Barta bounds for the 3dπ level of NBe¹⁰⁺ at R = 0.6

An electron in ℝ³ has H = −½Δ − 7/r_A − 4/r_B in atomic units, with A and B fixed 0.6 apart. With ξ = (r_A+r_B)/0.6 and η = (r_B−r_A)/0.6, 3dπ is ρe^(iφ)f(ξ)g(η), in cylindrical ρ and φ, where f has no node and g has one node. We enclose its energy E without any integral.

Bounds are rounded outwards (lower ones down, upper ones up). Gaps come from the printed bounds.

For E = −(50/9)p², 2r_Ar_B(H−E) acts on fg as the sum of
X = −(ξ²−1)∂² − 4ξ∂ + p²(ξ²−1) − 6.6ξ and Y = −(1−η²)∂² + 4η∂ + p²(1−η²) − 1.8η.
X's lowest eigenvalue α and Y's second β grow with p and cancel at 3dπ, so α + β ≥ 0 at some p proves E ≥ −(50/9)p². Barta's inequality, applied between the nodes, keeps them within the ranges of Xf/f and Yg/g for trial functions with the right numbers of nodes. These ratios have poles unless Xf and Yg vanish at the nodes.

From below, take p = 1.119, t = (ξ−1)/(ξ+1) in [0,1), and f = (ξ+1)^(0.95) e^(−1.119ξ)h(t). Then Xf/f has the term (2.238×2.95 − 6.6)ξ ≥ 0.0021, and the rest is −4.0261 − 1.8525t − [t(1−t)²h″ + (2 − 4.576t − 1.9t²)h′]/h. Put h = exp(∫v dt) with v = 0.3. That makes the rest
−4.6261 − 0.5697t + 0.75t² − 0.09t³,
whose turning and end values are −4.6261 at t = 0, −4.7398 at 0.41 and −4.5358 at 1. Adding the ξ term's 0.0021, α ≥ −4.738.
Put g = (η−0.16)exp(∫v dη) with v = ℓ + (η−0.16)(0.17 − 0.01η), where ℓ ≈ 0.3284 has the least degree that makes Yg vanish at 0.16. Then Yg/g = 1.2522 − 1.8η − 1.2522η² − (1−η²)(0.2623 + 0.0834η + 0.0234η² − 0.0034η³ + 0.0001η⁴) + 4η(0.3012 + 0.1716η − 0.01η²) − (−3.7651 − 0.6768η − 0.34η² + 0.02η³), the last bracket coming from differentiating the factor (η−0.16). That is
4.7549 − 0.0017η + 0.0131η² + 0.0268η³ + 0.0233η⁴ − 0.0034η⁵ + 0.0001η⁶,
whose turning and end values are 4.7698 at η = −1, 4.7549 at 0.06 and 4.8131 at 1. So β ≥ 4.754, α + β ≥ 0.016, and E ≥ −(50/9)(1.119)² ≥ −6.957. Here and below, coefficients are shown rounded, but each step and value uses the exact ones.

From above, take p = 1.1, and f = (ξ+1)^(1) e^(−1.1ξ)h(t). Then Xf/f has the term (2.2×3 − 6.6)ξ = 0, and the rest is −4.2 − 2t − [t(1−t)²h″ + (2 − 4.4t − 2t²)h′]/h. Put h = exp(∫v dt) with v = 0.31. That makes the rest
−4.82 − 0.732t + 0.812t² − 0.096t³,
whose turning and end values are −4.820 at t = 0, −4.995 at 0.49 and −4.836 at 1. So α ≤ −4.82.
Put g = (η−0.16)exp(∫v dη) with v = ℓ + (η−0.16)(0.16 − 0.01η), where ℓ ≈ 0.328 has the least degree that makes Yg vanish at 0.16. Then Yg/g = 1.21 − 1.8η − 1.21η² − (1−η²)(0.253 + 0.078η + 0.020η² − 0.003η³ + 0.0001η⁴) + 4η(0.303 + 0.162η − 0.01η²) − (−3.785 − 0.677η − 0.32η² + 0.02η³)
= 4.742 + 0.010η − 0.010η² + 0.021η³ + 0.020η⁴ − 0.003η⁵ + 0.0001η⁶,
whose turning and end values are 4.723 at η = −1, 4.723 at −0.98 and 4.780 at 1. So β ≤ 4.78, α + β ≤ −0.04, and E ≤ −(50/9)(1.1)² ≤ −6.72.

At p = 1.119, α's floor −4.738 becomes −5.88 without the coefficient 0.3. At p = 1.119, β's floor 4.754 becomes 4.15 with the node 0.16 at 0.11, 4.21 with the node 0.16 at 0.21, 3.98 without the coefficient 0.17 and 4.723 without the coefficient −0.01. Without (ξ+1)^(0.95), Xf/f would fall like −2.124ξ and give no bound.

Tuning p, the nodes and the polynomials in the two exponents, of the listed degrees in t and η, gives these bounds on E. It starts from a fit to the finite-difference results below. The slack is how far the floors lie under α and β at the true p.
degrees | lower | upper | gap/(−E) | slack under α, β | time
0, 1 | −8.53 | −5.72 | 41% | 1, 0.7 | 20 ms
0, 2 | −7.81 | −6.10 | 25% | 1, 0.03 | 40 ms
1, 3 | −6.94 | −6.79 | 2.2% | 0.01, 0.001 | 50 ms
1, 4 | −6.93 | −6.79 | 2.0% | 0.01, 0.0003 | 60 ms
2, 5 | −6.9191 | −6.9154 | 0.053% | 0.002, 7×10⁻⁶ | 60 ms
3, 7 | −6.91703 | −6.91673 | 0.0043% | 5×10⁻⁵, <10⁻⁶ | 70 ms
4, 9 | −6.916990 | −6.916976 | 0.00020% | 9×10⁻⁶, <10⁻⁶ | 90 ms

Finite differences, uncertified, give E ≈ −6.91698 and α = −β ≈ −4.762, with g vanishing at η ≈ 0.159.